A moment bootstrap for the Hubbard model on the triangular necklace at n = 1/3

Spin-½ electrons move on an infinite one-dimensional lattice with sites A, B and C in each cell. Each cell's bonds, with the far end's cell offset in brackets, are of three types:
  α (in triangles): A–B, A–C
  β (in triangles): B–C
  γ (backbone): A–A(1)
Coordination numbers are 4 for A, and 2 for B and C.

  H = −Σ_bonds t T_ij + Σ_sites U d_i,

with T_ij = Σ_σ (c†_iσ c_jσ + h.c.), n_i = n_i↑ + n_i↓ and d_i = n_i↑ n_i↓. Here t = 1 and U = 4. There are n = 1/3 electrons per site, or 1 per cell, and e is the ground-state energy per site. Which families of operators raise the lower bound on e most?

Bounds on e are rounded outwards (lower ones down, upper ones up). Gaps and percentages come from the rounded bounds.

For any operators O_a, the matrix ⟨O_a† O_b⟩ is positive semidefinite. The expectation values (moments) of a ground state averaged over the symmetries of H obey this. So the least energy of all symmetric moments that do, and that have the given density, is a lower bound, which a sum of squares certifies. Sites are named by position, so B1 is site B of cell 1. The equations of motion
  [c↑(A1), H] = −[c↑(A0) + c↑(B1) + c↑(C1) + c↑(A2)] + 4 n↓(A1) c↑(A1),
  [c↑(B0), H] = −[c↑(A0) + c↑(C0)] + 4 n↓(B0) c↑(B0)
suggest which O to try.

Positive density matrices on single bonds, kept throughout, give e ≥ −0.97141. At that optimum the amplitudes g = ⟨c†_i↑ c_j↑⟩ around site A have Σg² = 2 × 0.177² + 2 × 0.250² ≈ 0.188, about at Pauli's limit ⟨n↑⟩(1 − ⟨n↑⟩) = 0.250 × 0.750 ≈ 0.188. Operators are taken from windows: those of radius 0 to 2, counted in bonds, around the sites A0 A1 hold 2, 8 and 14 sites. Taking as O every c_i and c†_i in the largest window gives −0.87316. That optimum has Σg² = 2 × 0.173² + 2 × 0.199² ≈ 0.139. The site is empty, spin up, spin down or doubly occupied with probabilities 0.443, 0.2785, 0.2785 and 0, for which Cauchy–Schwarz allows 0.2785(√0.443 + √0)² ≈ 0.123, so no state has these moments. Adding b_iσ = (2n_i,−σ − 1)c_iσ gives −0.82914. With windows of radius 0, 1 and 2 this bound is −0.97141, −0.84074 and −0.82914.

Upper bounds come from trial states. Uncorrelated sites, filled at random so as to minimize just the on-site terms, have energy 0. A Hartree–Fock state in a doubled cell (local spins up to 0.12, hardly any net spin) gives e ≤ −0.75728. Matrix-product states of bond dimension 16, 40 and 100 give e ≤ −0.78268, −0.78468 and −0.78494. A gap is the distance from a lower bound to −0.78494, relative to the energy 0.78494 gained over the uncorrelated sites.

Each round now tries every remaining family and keeps the best. One-site operators fill the window of radius 2, and the others that of radius 1, which has 9 bonds. Here a pair i, j is a bond; a triple i, j, k is any three connected sites; l is two bonds from i; ñ_i = n_i − 1; S is the spin. Adjoints and all spin components are included. The 4-site ρ is the density matrix of the sites A0 B0 C0 A1. A ground state also has ⟨[H, O]⟩ = 0, which is tried for number-conserving O of low degree whose equation needs no new moments. Each entry is the rise of the rounded lower bound, in percent of the distance 0.04420 from −0.82914 to the upper bound, and 0 stands for anything under 0.05.
family | new moments at first | round 1 | round 2 | round 3 | round 4 | round 5 | round 6
{n_i, n_i², S_i, c†_i c_j} | 156 | 15.8 | 0.1 | 0.2 | 0.2 | 0.2 | 0.2
{c_i c_i, c_i c_j} | 56 | 5.9 | 0 | 0 | 0 | 0 | 0
ñ_i c_j | 105 | 62.9 | 2.3 | kept | kept | kept | kept
S_i c_j | 129 | 68.8 | kept | kept | kept | kept | kept
c†_i c_j c_j | 107 | 7.9 | 1.9 | 1.5 | 1.2 | kept | kept
S_i S_j | 28 | 0 | 0 | 0 | 0 | 0 | 0
{c†_i b_j, b†_i b_j} | 248 | 22.6 | 0 | 0 | 0 | 0 | 0
S_i b_j | 129 | 59.9 | 1.7 | 0.5 | 0.5 | 0.4 | 0.4
ñ_i b_j | 105 | 53.4 | 1.2 | 0.3 | 0.4 | 0.3 | 0.3
ñ_i ñ_j c_k | 464 | 0.2 | 0.1 | 0.3 | 0.3 | 0.2 | 0.2
c_i c_j c_k | 128 | 0 | 0 | 0.1 | 0.1 | 0 | 0
S_i c_l | 156 | 9.0 | 2.2 | 1.8 | kept | kept | kept
4-site ρ | 486 | 25.9 | 1.0 | 0.4 | 0.5 | 0.5 | 0.5
⟨[H, O]⟩ = 0 | 0 | 7.7 | 0.5 | 0.3 | 0.2 | 0.7 | kept
Once c†_i c_j c_j is in, the gain from ⟨[H, O]⟩ = 0 grows from 0.2% to 0.7%. Most of what ñ_i c_j offered in round 1 is also supplied by S_i c_j. Most of what S_i b_j offered in round 1 is also supplied by S_i c_j.

In the ladder each row adds to those above it. The last columns are some uncertified means at one optimum. Sums and limits use their unrounded values.
added | moments | largest matrix | seconds for this solve alone | lower bound | gap | d_i on A | T_ij on α | T_ij on β | T_ij on γ | S_i·S_j on γ | Σg² | its Cauchy–Schwarz limit
bonds only | 30 | 4 | <0.1 | −0.97141 | 24% | 0.000 | 0.707 | 0.500 | 1.000 | 0.000 | 0.188 | 0.125
c_i | 44 | 14 | <0.1 | −0.87316 | 11% | 0.000 | 0.691 | 0.443 | 0.794 | −0.031 | 0.139 | 0.123
b_i | 76 | 28 | <0.1 | −0.82914 | 5.6% | 0.004 | 0.685 | 0.517 | 0.616 | −0.157 | 0.106 | 0.145
S_i c_j | 205 | 46 | 0.2 | −0.79873 | 1.8% | 0.024 | 0.678 | 0.522 | 0.634 | −0.063 | 0.108 | 0.171
ñ_i c_j | 347 | 64 | 0.4 | −0.79773 | 1.6% | 0.024 | 0.677 | 0.520 | 0.637 | −0.064 | 0.108 | 0.171
S_i c_l | 594 | 84 | 1 | −0.79694 | 1.5% | 0.024 | 0.677 | 0.521 | 0.638 | −0.060 | 0.108 | 0.171
c†_i c_j c_j | 809 | 102 | 2 | −0.79639 | 1.5% | 0.024 | 0.677 | 0.520 | 0.637 | −0.060 | 0.108 | 0.172
⟨[H, O]⟩ = 0 | 809 | 102 | 2 | −0.79609 | 1.4% | 0.025 | 0.680 | 0.519 | 0.633 | −0.060 | 0.108 | 0.172
4-site ρ | 1191 | 102 | 3 | −0.79589 | 1.4% | 0.025 | 0.680 | 0.519 | 0.633 | −0.060 | 0.108 | 0.172

From the bound −0.79589 after round 6, leaving out c_i costs 0.02229; S_i c_j costs 0.00127; b_i costs 0.00119; S_i c_l costs 0.00063; c†_i c_j c_j costs 0.00062; ñ_i c_j costs 0.00062; ⟨[H, O]⟩ = 0 costs 0.00030; 4-site ρ costs 0.00020.

The gap 0.01095 of the best bound splits among the terms of H by the difference of their uncertified means:
term | coefficient per site | mean in the bound | in the best trial state | part of the gap
d_i on A | 4/3 | 0.02486 | 0.02353 | −0.00177
d_i on B and C | 8/3 | 0.00318 | 0.00351 | 0.00088
T_ij on α bonds | −2/3 | 0.68020 | 0.67137 | 0.00589
T_ij on β bonds | −1/3 | 0.51872 | 0.52793 | −0.00307
T_ij on γ bonds | −1/3 | 0.63337 | 0.60636 | 0.00900
These approximate parts add up to 0.01093.

Result: −0.79589 ≤ e ≤ −0.78494, a gap of 1.4%. The best mean-field energy found, −0.75728, is too high by 0.02766 to 0.03861.